Thermal correlation of the spin-½ XYZ model on the dual bow-tie lattice at T = 20

The infinite dual bow-tie lattice has sites A, B and C in each cell (x,y). The bonds are A–B, A–B(1,0), A–C(0,−1), B–C, B–C(−1,0) and their translates, where a bare letter means cell 0. Each site has Pauli matrices X, Y, Z, and H is the sum of −XᵢXⱼ + 2 YᵢYⱼ − 3 ZᵢZⱼ over bonds. Bound ⟨Z₁Z₂⟩, where spin 1 is on A and spin 2 is on B, in any equilibrium state at temperature T = 20 that has all of H's symmetries.

Bounds are rounded outwards (lower ones down, upper ones up), unless marked "about". Gaps come from the printed numbers.

In equilibrium no local operator a can lower the free energy, which gives the energy–entropy balance ⟨a†[H,a]⟩/T ≥ ⟨a†a⟩ ln(⟨a†a⟩/⟨aa†⟩). The right side is convex, and so at least its tangent (1 + t)⟨a†a⟩ − c⟨aa†⟩ whenever c ≥ eᵗ.

Number the nearby sites 3 = B(1,0), 4 = C(0,−1), 5 = A(−1,0), 6 = C, 7 = C(−1,0). Then [H, X₁] = −4iZ₁Y₂ − 6iY₁Z₂ − 4iZ₁Y₃ − 6iY₁Z₃ − 4iZ₁Y₄ − 6iY₁Z₄ and [H, Z₁] = 2iY₁X₂ + 4iX₁Y₂ + 2iY₁X₃ + 4iX₁Y₃ + 2iY₁X₄ + 4iX₁Y₄, and so on. Symmetry, with complex conjugation, reduces the averages needed below to m₁ = ⟨Z₁Z₂⟩, m₂ = ⟨Y₁Y₂⟩, m₃ = ⟨X₁X₂⟩, m₄ = ⟨Y₁Y₄⟩, m₅ = ⟨Z₁Z₄⟩, m₆ = ⟨Z₂Z₃⟩, m₇ = ⟨Z₂Z₄⟩ and m₈ = ⟨X₁X₄⟩. Each inequality is scaled to whole numbers.

For a lower bound:
a = X₂ has ⟨a†a⟩ = 1, ⟨aa†⟩ = 1 and ⟨a†[H,a]⟩ = 24m₁ − 16m₂, and with t = 0, c = 1 gives 3m₁ − 2m₂ ≥ 0.
a = −iY₂ has ⟨a†a⟩ = 1, ⟨aa†⟩ = 1 and ⟨a†[H,a]⟩ = 24m₁ + 8m₃, and with t = 0, c = 1 gives 3m₁ + m₃ ≥ 0.
The positive operator (1 − X₁X₃)(1 + Y₁Y₃) gives 1 + m₁ + m₂ − m₃ ≥ 0.
Added with weights 1, 2, 2, these make 2 + 11m₁ ≥ 0. So m₁ ≥ −2/11, about −0.182.

For an upper bound:
a = X₁Z₂ − iY₁ has ⟨a†a⟩ = 2 + 2m₁, ⟨aa†⟩ = 2 − 2m₁ and ⟨a†[H,a]⟩ = 12 + 24m₁ − 20m₂ + 12m₃ − 4m₄ + 12m₅ + 12m₆ + 12m₇ + 2m₈, and with t = 1, c = 11/4 gives 21 − 83m₁ − 10m₂ + 6m₃ − 2m₄ + 6m₅ + 6m₆ + 6m₇ + m₈ ≥ 0.
As no m exceeds 1 in size, m₁ ≤ 58/83, about 0.699.

Imposing this for every a on k connected sites, at 12 equally spaced t up to ±0.6875, with stationarity and positive density matrices on k + 1 sites, is a semidefinite program. Gaps are relative to a 14-site cluster's uncertified 0.15.
k | shapes of k sites | unknown averages | m₁ ≥ | m₁ ≤ | gap | time
1 | 2 | 6 | −0.184 | 1.000 | 789% | 0.2 s
2 | 2 | 21 | 0.043 | 0.413 | 247% | 0.3 s
3 | 5 | 222 | 0.082 | 0.274 | 128% | 10 s

At k = 3, the range is [−1.000, 0.994] without the balance inequalities, [0.080, 0.939] with only the negative t, [0.076, 0.274] with only the positive t, and [0.081, 0.288] with four t up to ±0.5625. Leaving out stationarity gives [0.082, 0.275]. At other temperatures, with the t spaced to suit, it is [0.033, 0.044] at T = 80, [0.058, 0.101] at T = 40, [0.074, 0.729] at T = 10 and [0.022, 0.963] at T = 5.